A two-dimensional exciton moving across a magnetic field

An electron and a hole with mass ratio m_h/m_e = 3 have pseudomomentum K = 10 across a field B = 10, which puts their guiding centres K/B = 1 apart. In units with reduced mass and Coulomb coupling 1, their relative motion has H = ½(p + A)² + 9.375(x − 1)² + 9.375y² − 1/r, with A = (−2.5y, 2.5x). Enclose E, the lowest level, in the 2D continuum.

Bounds, including intermediate ones, are rounded outwards (lower ones down, upper ones up). Gaps and percentages come from the printed numbers.

Expanded, H = H₀ − 1/r with H₀ = ½p² + 12.5r² − 18.75x + 2.5L_z + 9.375. Its normal modes have Ω⁴ − 62.5Ω² + 351.5625 = 0, or Ω = 2.5 and 7.5. So its spectrum starts at E₀ = 5.

By the diamagnetic inequality, 0.335(p + A)² − 1/r ≥ −2/0.67. The rest of H is at least 2.620, so E ≥ −0.366. Giving 0.18p² to the attraction puts its level n = 1/2 at −2/0.36. Then H₀ − 0.18p² has Ω⁴ − 44.5Ω² + 95.0625 = 0, or Ω = 1.5 and 6.5; and a classical minimum of −225/104, so it's at least 1.836. Together, E ≥ −3.720. From above, the trial function e^(−λr) with n, m = 1/2, 0 has ⟨H⟩ = 0.5λ² − 2λ + 9.375 + 18.75/λ², and λ = 3.2 gives E ≤ 9.927.

To prove E ≥ ε, show that H − ε has no negative eigenvalue. For a share t of the kinetic energy, write H − ε = [t(p² + λ²)/2 − 1/r] + W. The bracket is diagonal in the Sturmians, which are Coulomb functions with the common exponent λ and ⟨1/r⟩ = 1. Its entries are tλn − 1, with n = radial nodes + |m| + ½, so only the first few are negative. If W ≥ 0, then W ≥ WP(PWP)⁻¹PW for any projector P (Aronszajn), and with P on a few Sturmians that leaves a finite matrix. For one function φ, with w = ⟨s, Wφ⟩ on each Sturmian s, the determinant changes sign, so that one negative eigenvalue is lifted, if ⟨φ, Wφ⟩ + Σw²/(tλn − 1) < 0. Sturmians left out of a table have w = 0.

Take t = 0.16, λ = 5 and ε = 1.9. Then H₀ − 0.08p² has Ω⁴ − 54.5Ω² + 217.5625 = 0, or Ω = 2.08258 and 7.08258; and a classical minimum of −75/118, so it's at least 3.9469. That is at least ε + tλ²/2 = 3.9, so W ≥ 0. For the single Sturmian φ with n, m = 1/2, 0, which L_z annihilates,
  Wφ = [2.1/r − 5.025 + 12.5r² − 18.75x]φ.
The table has each operator's element between s and φ at λ = 1. By scaling, w is their sum with the weights −5.025/5 = −1.005, 12.5/5³ = 0.1 and −18.75/5² = −0.75, plus 2.1 for s = φ.
s (n, m) | overlap | r² | x | w | tλn − 1 | w²/(tλn − 1)
1/2, 0 | 1/2 | 3/4 | 0 | 1.673 | −0.6 | −4.665
3/2, 0 | −1/2 | −9/4 | 0 | 0.2775 | 0.2 | 0.3850
3/2, 1 | 0 | 0 | 3√2/8 | −0.3977 | 0.2 | 0.7908
3/2, −1 | 0 | 0 | 3√2/8 | −0.3977 | 0.2 | 0.7908
5/2, 0 | 0 | 9/4 | 0 | 0.2250 | 1 | 0.05063
5/2, 1 | 0 | 0 | −√6/8 | 0.2296 | 1 | 0.05272
5/2, −1 | 0 | 0 | −√6/8 | 0.2296 | 1 | 0.05272
7/2, 0 | 0 | −3/4 | 0 | −0.07500 | 1.8 | 0.0031
The last column and ⟨φ, Wφ⟩ = 1.673 add up to −0.87 < 0. That lifts the bracket's only negative entry, so E ≥ 1.9.

Now P takes all Sturmians with n ≤ N. The upper bound is Rayleigh–Ritz's in the same shells, with its own λ, and both are checked in interval arithmetic.
N | functions | λ | t | lower | upper | gap/binding | seconds, given λ
1/2 | 1 | 5 | 0.16 | 1.9 | 10.0 | 7.0 | 0.01
3/2 | 4 | 4 | 0.13 | 3.03 | 6.9 | 3.3 | 0.01
5/2 | 9 | 5 | 0.08 | 3.47 | 5.6 | 1.8 | 0.01
9/2 | 25 | 6 | 0.0524 | 3.747 | 4.46 | 0.62 | 0.02
13/2 | 49 | 6 | 0.0496 | 3.813 | 4.01 | 0.17 | 0.03
19/2 | 100 | 8 | 0.03075 | 3.8382 | 3.856 | 0.015 | 0.07
27/2 | 196 | 8 | 0.03068 | 3.84084 | 3.84112 | 2.4e-4 | 0.4
39/2 | 400 | 12 | 0.01491 | 3.8409424 | 3.84095054 | 7.0e-6 | 1
51/2 | 676 | 12 | 0.014 | 3.8409504372 | 3.8409504401 | 2.5e-9 | 2
The binding energy obeys 1.1590495599 ≤ E₀ − E ≤ 1.1590495628, and relative gaps use its lower end. The earlier lower bounds fall short of the best upper one by 363% (diamagnetic inequality), 652% (shared kinetic energy) and 167% (one-function projection).

Keeping only the lowest angular momenta, at N = 27/2 and the same λ, with t searched afresh:
max abs(m) | its weight in ψ at N = 51/2 (uncertified) | lower | upper
0 | 0.1545 | 1.6 | 9.6
1 | 0.2561 | 3.02 | 6.5
2 | 0.2324 | 3.52 | 5.3
3 | 0.1721 | 3.72 | 4.64
4 | 0.1023 | 3.803 | 4.26

The best Ritz function's moments (uncertified), with the first trial's in brackets, are ⟨1/r⟩ ≈ 1.32 (6.40), ⟨x²⟩ ≈ 0.926 (0.0732), ⟨y²⟩ ≈ 0.0935 (0.0732), ⟨x⟩ ≈ 0.899 (0) and ⟨L_z⟩ ≈ −2.03 (0).

Varying K/B, which leaves E₀ the same:
K/B | binding at least | at most
0.1 | 4.7525 | 4.7526
0.6 | 2.7998 | 2.8000
1 | 1.1590 | 1.1591
1.3 | 0.8112 | 0.8116

The lowest level of H + gx is concave in g, and its slope is the mean ⟨x⟩. So the chords between lower bounds at ±g and E ≤ 3.8409504401 enclose that mean.
g | lower at g | lower at −g | mean ≥ | ≤
6 | 7.6877516609 | −2.7569898000 | 0.64 | 1.10
0.6 | 4.3662200407 | 3.2881658267 | 0.875 | 0.922
0.06 | 3.8947396171 | 3.7868862257 | 0.8964 | 0.9011
The exciton's velocity is dE/dK = 1.875·(1 − ⟨x⟩), so 0.1854 ≤ dE/dK ≤ 0.1943, against 1.875 without the field.